Order of two Bloch levels at X in a square lattice with plane group p4mm

A particle in the infinite continuum has H = −∇² + V, with

V = −0.3 C₁ − 0.8 C₂ − 0.3 C₃ − 0.3 C₄
C₁ = cos x + cos y
C₂ = cos x cos y
C₃ = cos 2x + cos 2y
C₄ = cos 2x cos y + cos x cos 2y

Lengths are in units of a/2π and energies of (2πħ/a)²/2m, for a square of side a. Reciprocal vectors G = (h, j) have integer entries, and |G|² = h² + j².

At Bloch vector k = (1/2, 0), sector A is even under (x, y) → (−x, y) and (x, −y). Sector B is even under (x, −y), and odd under (−x, y). Bound their lowest levels, E_A and E_B, and Δ = E_B − E_A.

Bounds are rounded outwards (lower ones down, upper ones up). Percentages, and bounds on Δ for this V, come from the printed numbers.

Term by term, V ≥ v = −(0.3×2 + 0.8×1 + 0.3×2 + 0.3×2) = −2.6.

Sector A has symmetrized waves of kinetic energy 0.25, 1.25, 2.25, …, of which eleven are needed.

function | kinetic energy t | mean square
f₁ = cos(x/2) | 0.25 | 1/2
f₂ = cos(x/2) cos y | 1.25 | 1/4
f₃ = cos(3x/2) | 2.25 | 1/2
f₄ = cos(3x/2) cos y | 3.25 | 1/4
f₅ = cos(x/2) cos 2y | 4.25 | 1/4
f₆ = cos(5x/2) | 6.25 | 1/2
f₇ = cos(3x/2) cos 2y | 6.25 | 1/4
f₈ = cos(5x/2) cos y | 7.25 | 1/4
f₉ = cos(x/2) cos 3y | 9.25 | 1/4
f₁₀ = cos(5x/2) cos 2y | 10.25 | 1/4
f₁₁ = cos(3x/2) cos 3y | 11.25 | 1/4

C₁f₁ = (1/2) f₁ + f₂ + (1/2) f₃
C₂f₁ = (1/2) f₂ + (1/2) f₄
C₃f₁ = (1/2) f₃ + f₅ + (1/2) f₆
C₄f₁ = (1/2) f₄ + (1/2) f₅ + (1/2) f₇ + (1/2) f₈
Vf₁ = −0.15 f₁ − 0.7 f₂ − 0.3 f₃ − 0.55 f₄ − 0.45 f₅ − 0.15 f₆ − 0.15 f₇ − 0.15 f₈
C₁f₂ = (1/2) f₁ + (1/2) f₂ + (1/2) f₄ + (1/2) f₅
C₂f₂ = (1/4) f₁ + (1/4) f₃ + (1/4) f₅ + (1/4) f₇
C₃f₂ = (1/2) f₂ + (1/2) f₄ + (1/2) f₈ + (1/2) f₉
C₄f₂ = (1/4) f₂ + (1/4) f₃ + (1/4) f₄ + (1/4) f₆ + (1/4) f₇ + (1/4) f₉ + (1/4) f₁₀ + (1/4) f₁₁
Vf₂ = −0.35 f₁ − 0.375 f₂ − 0.275 f₃ − 0.375 f₄ − 0.35 f₅ − 0.075 f₆ − 0.275 f₇ − 0.15 f₈ − 0.225 f₉ − 0.075 f₁₀ − 0.075 f₁₁

So f₁ has energy θ = 0.25 − 0.15 = 0.1, and squared couplings (after normalization) w₂ = 0.7²/2 = 0.245, w₃ = 0.3² = 0.09, w₄ = 0.55²/2 = 0.15125, w₅ = 0.45²/2 = 0.10125, w₆ = 0.15² = 0.0225, w₇ = 0.15²/2 = 0.01125 and w₈ = 0.15²/2 = 0.01125. Orthogonal to f₁ and f₂, H ≥ t + v ≥ 2.25 − 2.6 = −0.35. So E = −0.86 is a lower bound if the Schur complement of H − E on f₁ and f₂ is nonnegative. Each other function lowers that by at most the product of its couplings over t + v − E, which leaves 1/2 × [[a, b], [b, c]], with
a = 0.96 − 0.09/0.51 − 0.15125/1.51 − 0.10125/2.51 − 0.03375/4.51 − 0.01125/5.51 ≥ 0.633
c = 0.8675 − 0.075625/0.51 − 0.0703125/1.51 − 0.06125/2.51 − 0.0434375/4.51 − 0.01125/5.51 − 0.0253125/7.51 − 0.0028125/8.51 − 0.0028125/9.51 ≥ 0.632
|b| = |−0.35 − 0.0825/0.51 − 0.103125/1.51 − 0.07875/2.51 − 0.031875/4.51 − 0.01125/5.51| ≤ 0.621
As a > 0 and ac ≥ b², E_A ≥ −0.86. From above, f₁ + u f₂ has energy (0.1 − 0.7 u + 0.4375 u²)/(1 + 0.5 u²), and u = 0.69 gives E_A ≤ −0.14.

Sector B starts at t = 0.25, 1.25, 2.25, …, of which 15 are needed.

function | t | mean square
g₁ = sin(x/2) | 0.25 | 1/2
g₂ = sin(x/2) cos y | 1.25 | 1/4
g₃ = sin(3x/2) | 2.25 | 1/2
g₄ = sin(3x/2) cos y | 3.25 | 1/4
g₅ = sin(x/2) cos 2y | 4.25 | 1/4
g₆ = sin(5x/2) | 6.25 | 1/2
g₇ = sin(3x/2) cos 2y | 6.25 | 1/4
g₈ = sin(5x/2) cos y | 7.25 | 1/4
g₉ = sin(x/2) cos 3y | 9.25 | 1/4
g₁₀ = sin(5x/2) cos 2y | 10.25 | 1/4
g₁₁ = sin(3x/2) cos 3y | 11.25 | 1/4
g₁₂ = sin(7x/2) | 12.25 | 1/2
g₁₃ = sin(7x/2) cos y | 13.25 | 1/4
g₁₄ = sin(5x/2) cos 3y | 15.25 | 1/4
g₁₅ = sin(7x/2) cos 2y | 16.25 | 1/4

C₁g₁ = −(1/2) g₁ + g₂ + (1/2) g₃
C₂g₁ = −(1/2) g₂ + (1/2) g₄
C₃g₁ = −(1/2) g₃ + g₅ + (1/2) g₆
C₄g₁ = −(1/2) g₄ − (1/2) g₅ + (1/2) g₇ + (1/2) g₈
Vg₁ = 0.15 g₁ + 0.1 g₂ − 0.25 g₄ − 0.15 g₅ − 0.15 g₆ − 0.15 g₇ − 0.15 g₈
C₁g₄ = (1/2) g₂ + (1/2) g₃ + (1/2) g₇ + (1/2) g₈
C₂g₄ = (1/4) g₁ + (1/4) g₅ + (1/4) g₆ + (1/4) g₁₀
C₃g₄ = −(1/2) g₂ + (1/2) g₄ + (1/2) g₁₁ + (1/2) g₁₃
C₄g₄ = −(1/4) g₁ + (1/4) g₂ − (1/4) g₅ + (1/4) g₈ + (1/4) g₉ + (1/4) g₁₂ + (1/4) g₁₄ + (1/4) g₁₅
Vg₄ = −0.125 g₁ − 0.075 g₂ − 0.15 g₃ − 0.15 g₄ − 0.125 g₅ − 0.2 g₆ − 0.15 g₇ − 0.225 g₈ − 0.075 g₉ − 0.2 g₁₀ − 0.15 g₁₁ − 0.075 g₁₂ − 0.15 g₁₃ − 0.075 g₁₄ − 0.075 g₁₅

Here θ = 0.25 + 0.15 = 0.4, and w₂ = 0.1²/2 = 0.005, w₄ = 0.25²/2 = 0.03125, w₅ = 0.15²/2 = 0.01125, w₆ = 0.15² = 0.0225, w₇ = 0.15²/2 = 0.01125 and w₈ = 0.15²/2 = 0.01125. Keeping g₁ and g₄, with E = −1.36 below 1.25 − 2.6:
a = 1.76 − 0.005/0.01 − 0.01125/3.01 − 0.03375/5.01 − 0.01125/6.01 ≥ 1.247
c = 2.23 − 0.0028125/0.01 − 0.0225/1.01 − 0.0078125/3.01 − 0.05125/5.01 − 0.0253125/6.01 − 0.0028125/8.01 − 0.02/9.01 − 0.01125/10.01 − 0.005625/11.01 − 0.01125/12.01 − 0.0028125/14.01 − 0.0028125/15.01 ≥ 1.903
|b| = |−0.125 + 0.00375/0.01 − 0.009375/3.01 − 0.04125/5.01 − 0.016875/6.01| ≤ 0.236
As a > 0 and ac ≥ b², E_B ≥ −1.36. From above, g₁ + u g₄ has energy (0.4 − 0.25 u + 1.55 u²)/(1 + 0.5 u²), and u = 0.092 gives E_B ≤ 0.39.

So far −1.22 ≤ Δ ≤ 1.25, which leaves the order open. Now let P project on a sector's n functions of least kinetic energy, listed above or not. Ritz's upper bound ignores the rest. Schur's lower bound keeps the couplings to them, but lowers V to −2.6 among them. Aronszajn's lowers W = V + 2.6 ≥ 0 to WP(PWP)⁻¹PW, and also bounds the second level, which Temple's inequality needs.

sector | n | Ritz (upper) | Schur | Aronszajn | Temple | (upper − best lower)/splitting | time
A | 1 | 0.10 | −1.53 | −1.42 | no bound | 195% | 3 ms
A | 3 | −0.22 | −0.61 | −0.54 | −0.83 | 41% | 3 ms
A | 7 | −0.390 | −0.415 | −0.413 | −0.490 | 3.0% | 3 ms
A | 16 | −0.407648 | −0.407728 | −0.407726 | −0.408620 | 0.010% | 4 ms
A | 37 | −0.40771896 | −0.40771898 | −0.40771898 | −0.40771906 | 2.6×10⁻⁶% | 7 ms
B | 1 | 0.40 | −1.36 | −1.36 | no bound | 226% | 4 ms
B | 3 | 0.40 | 0.28 | 0.29 | 0.15 | 14% | 3 ms
B | 7 | 0.3740 | 0.3698 | 0.3700 | 0.3541 | 0.51% | 3 ms
B | 16 | 0.371285 | 0.371274 | 0.371274 | 0.371080 | 0.0014% | 4 ms

Hence 0.77899296 ≤ Δ ≤ 0.77900398, and A is lower. Among all the levels at this k (uncertified), E_A is band 1 and E_B is band 2.

First-order perturbation theory gives Δ = 0.3. Second order gives 0.1 − 0.245/1 − 0.09/2 − 0.15125/3 − 0.10125/4 − 0.03375/6 − 0.01125/7 ≈ −0.27296 for A, which is provably too high, by about 17% of |Δ|. For B it gives 0.4 − 0.005/1 − 0.03125/3 − 0.01125/4 − 0.03375/6 − 0.01125/7 ≈ 0.37454, which is provably too high, by about 0.42% of |Δ|.

By Hellmann–Feynman, ⟨C⟩ is a level's slope in that term's amplitude. The means in the converged states are uncertified, and the last column is proved.

term | mean in f₁ | in state A | in g₁ | in state B | Δ without the term
C₁ | 1/2 | 1.41 | −1/2 | −0.57 | [0.139, 0.140]
C₂ | 0 | 0.52 | 0 | 0.09 | [0.402, 0.403]
C₃ | 0 | 0.60 | 0 | 0.07 | [0.619, 0.620]
C₄ | 0 | 0.47 | 0 | −0.05 | [0.632, 0.633]